Replacing the long-range repulsion in a C₆H₆ anion with one triangle by a short-range lower bound

The neutral parent is C₆H₆, with the SMILES C=CC=C1C=C1. Its six carbons, numbered in that order, have one π orbital each, and the six bonds are 1–2–3–4–5–6 and 4–6. The Hamiltonian is H = −t Σ hᵢⱼ + U Σ nᵢ↑nᵢ↓ + Σ Vᵢⱼ(nᵢ − 1)(nⱼ − 1), where hᵢⱼ = Σσ (c†ᵢσ cⱼσ + h.c.) hops along a bond. Here t = 2.4 eV and U = 11.26 eV. The geometry is idealized as flat, with bonds of 1.4 Å, regular rings, radial bonds from the rings and 120° angles in the chains; 1–2–3–4 and 2–3–4–6 are trans. The last sum has each pair of atoms once. At r Å apart, Vᵢⱼ is Ohno's form U/√(1 + (Ur/14.4)²) rounded to 0.01 eV, which at the shortest distances gives 7.59 eV at 1.40 Å, 5.25 eV at 2.425 Å and 4.81 eV at 2.705 Å.

E₀ is the lowest energy of this finite Pariser–Parr–Pople model with seven π electrons. How much of the repulsion can a short-range model keep, while staying below it as an operator?

Bounds are rounded outwards (lower ones down, upper ones up), and the uniform repulsion W is rounded down. Errors come from the printed numbers.

Up to one-body terms the repulsion is ½Σᵢⱼ Vᵢⱼnᵢnⱼ, with Vᵢᵢ = U. Its rows are:
atom 1: 11.26, 7.59, 5.25, 3.67, 2.93, 2.75
atom 2: 7.59, 11.26, 7.59, 5.25, 4.01, 3.57
atom 3: 5.25, 7.59, 11.26, 7.59, 4.81, 4.81
atom 4: 3.67, 5.25, 7.59, 11.26, 7.59, 7.59
atom 5: 2.93, 4.01, 4.81, 7.59, 11.26, 7.59
atom 6: 2.75, 3.57, 4.81, 7.59, 7.59, 11.26

Put xᵢ = nᵢ − ρᵢ, with ρ = (1.3, 0.95, 1.39, 0.8, 1.28, 1.28) rounded from the density of H's numerical ground state and adjusted so that Σxᵢ = 0; all eigenvalues below are on such neutral vectors. If V − W is positive semidefinite on them, dropping ½x·(V − W)x can only lower the energy. This is Onsager's argument, and it leaves the repulsion W and a one-body potential. The simpler model's ground state, tried in the full H, also gives an upper bound. A uniform on-site W can be as large as V's least eigenvalue, 2.256 eV, whose charge pattern is (0.11, −0.41, 0.59, −0.64, 0.23, 0.12). With W = 2.25 eV, the dropped term's mean in H's numerical ground state is spread over V's eigenvectors as follows.

eigenvalue v | ⟨x²⟩ along it | ½(v − 2.25)⟨x²⟩
2.256 | 0.6842 | 0.002
3.109 | 0.5774 | 0.248
3.713 | 0.3997 | 0.292
6.203 | 0.3236 | 0.640
13.488 | 0.1117 | 0.628

A small semidefinite program then chooses, for each of two ranges, a W that is positive semidefinite on neutral vectors and makes that mean nearly least, and V − W ⪰ 0 is checked exactly after rounding. The table has each entry where some W isn't 0.

atom or pair | V | W on-site | W up to one bond
1 | 11.26 | 5.70 | 7.86
2 | 11.26 | 1.12 | 4.88
3 | 11.26 | 2.83 | 3.71
4 | 11.26 | 1.88 | 6.84
5 | 11.26 | 3.33 | 8.75
6 | 11.26 | 3.61 | 8.47
1–2 | 7.59 | 0 | 3.02
2–3 | 7.59 | 0 | 0.87
3–4 | 7.59 | 0 | 1.63
4–5 | 7.59 | 0 | 4.39
4–6 | 7.59 | 0 | 4.48
5–6 | 7.59 | 0 | 5.17

Each interacting model's energy is certified by Cholesky factorization in every spin sector, in about 0.02 s. The best determinant found gives −1.768 eV, which is 0.457 eV above the last row's upper bound. Errors are measured from that bound, as shares of this correlation energy.

W | largest eigenvalue of V − W | dropped term's mean in H's state | Σ⟨nᵢ↑nᵢ↓⟩ in the simpler model | E₀ ≥ | E₀ ≤ | lower bound's error
none (Hartree) | 13.49 | 4.168 | 2.08 | −7.378 | 0.940 | 1128%
uniform on-site | 11.24 | 1.810 | 1.81 | −4.215 | −1.992 | 435%
on-site | 10.26 | 1.136 | 1.77 | −3.480 | −2.074 | 275%
up to one bond | 1.12 | 0.268 | 1.78 | −2.501 | −2.218 | 60%
all of V | 0.00 | 0.000 | 1.77 | −2.226 | −2.225 | –

Cutting V off in the fluctuations x, while keeping the one-body potential, isn't safe. Taking U alone or U and the bonds' Vᵢⱼ as W leaves least eigenvalues of −9.00 and −9.60 eV in V − W, and gives energies of about 3.980 and −3.792 eV, the first of which is above E₀.